A one-dimensional cluster A₂B₂ with contact forces

The real line holds two bosons A of mass 1 and two bosons B of mass 2. H = Σpᵢ²/2mᵢ + Σgᵢⱼδ(xᵢ − xⱼ) over six pairs (ħ = 1), where g(AA) = −4, g(AB) = −1 and g(BB) = 0. Is A₂B₂ stable, and where is the bottom E of its spectrum?

Decimal bounds, including those on the margin of stability, are rounded outwards (lower ones down, upper ones up). Percentages come from the printed bounds.

A pair of reduced mass μ has the cusp exp(−κ|x|), with κ = −μg: κ(AA) = 4 × 1/2 = 2, κ(AB) = 1 × 2/3 = 2/3 and κ(BB) = 0 × 1 = 0. So A₂ is bound at −½ × 2 × 4 = −4 and AB is bound at −½ × 2/3 × 1 = −1/3.

Hall–Post: the internal kinetic energy is the sum of the pairs' relative ones with weights (mᵢ + mⱼ)/6, and each weight divides that pair's energy. That gives E ≥ −4/(1/3) − 4 × (1/3)/(1/2) = −44/3 ≥ −14.6667.

Barta: E is at least the least Hψ/ψ of any positive ψ. The product ψ of the six cusps cancels every δ, and decays in each gap at the rate a = Σκ of the pairs spanning it. With vᵢ = −∂ᵢ ln ψ/mᵢ, the four orderings up to reflection have
ordering | a | v | Hψ/ψ = −Σ½mv² | probability
AABB | 10/3, 8/3, 4/3 | −10/3, 2/3, 2/3, 2/3 | −50/9 − 2/9 − 4/9 − 4/9 = −20/3 | 25/74
ABAB | 10/3, 10/3, 4/3 | −10/3, 0, 2, 2/3 | −50/9 − 2 − 4/9 = −8 | 10/37
ABBA | 10/3, 10/3, 10/3 | −10/3, 0, 0, 10/3 | −50/9 − 50/9 = −100/9 | 2/37
BAAB | 4/3, 10/3, 4/3 | −2/3, −2, 2, 2/3 | −4/9 − 2 − 2 − 4/9 = −44/9 | 25/74
The least value, in ABBA, proves E ≥ −100/9 ≥ −11.1112. The probabilities go as 1/Πa, halved for ABBA and BAAB with no separate mirror image, and averaging gives E ≤ −20/3 ≤ −6.6666.

The v need not be a gradient. Squaring ∂ᵢ + mᵢvᵢ proves E ≥ −max Σ½mv² whenever the separation speeds of two neighbours, before and after their exchange, add up to at least −2g: 8 for AA, 2 for AB and 0 for BB. The optimum rounds to this, with v reversed and negated in mirror images.
ordering | v | Σ½mv²
AABB | −3.41, 0.59, 0.7, 0.7 | 6.9681
ABAB | −3.05, −0.27, 1.62, 0.98 | 6.99675
ABBA | −2.64, 0, 0, 2.64 | 6.9696
BAAB | −1.22, −2, 2, 1.22 | 6.9768
In AABB, for instance, AA has 2 × 4 = 8, AB has 0.11 + 1.89 = 2 with ABAB and BB has 2 × 0 = 0. Hence E ≥ −6.99675.

For an upper bound, let the rate in a gap depend freely on the two groups that it separates: a = 3.2 for A–AB₂, 1.8 for B–A₂B, 2.8 for A₂–B₂ and 3.7 for AB–AB.
ordering | probability, rounded to sum to 1 | v | Σ½mv² | contacts Σga
AABB | 0.3785 | −3.2, 0.4, 0.5, 0.9 | 6.260 | −12.8 − 2.8 = −15.6
ABAB | 0.2864 | −3.2, −0.25, 1.9, 0.9 | 7.798 | −3.2 − 3.7 − 1.8 = −8.7
ABBA | 0.0805 | −3.2, −0.25, 0.25, 3.2 | 10.37 | −3.2 − 3.2 = −6.4
BAAB | 0.2546 | −0.9, −1.9, 1.9, 0.9 | 5.230 | −1.8 − 14.8 − 1.8 = −18.4
The unrounded entries give E ≤ −6.8267, and sums of 3, 8 and 24 such functions, with identical particles told apart and then symmetrized, give −6.8503, −6.8820 and −6.8886 (1.0 s).

Against E ≤ −6.8886, relative gaps are 113% for Hall–Post, 61% for Barta and 1.3% for the unrounded v, whose bound is −6.9787 (10 ms). Uncertified, the optimum's multipliers (and the trial state) give probability 0.389 (0.376) to AABB, 0.306 (0.298) to ABAB and 0.191 (0.231) to BAAB, the trial state's three likeliest orderings, while ⟨δ⟩ is 2.17 (2.16) for AA, 1.31 (1.28) for AB and 0.85 (0.94) for BB.

The same bound on the fragments gives thresholds of at least −5.4036 for B + A₂B, −4 for A₂ + B₂, at least −0.7640 for A + AB₂ and −2/3 for AB + AB. So A₂B₂ is stable, by at least 1.4850, or about 22% of |E|.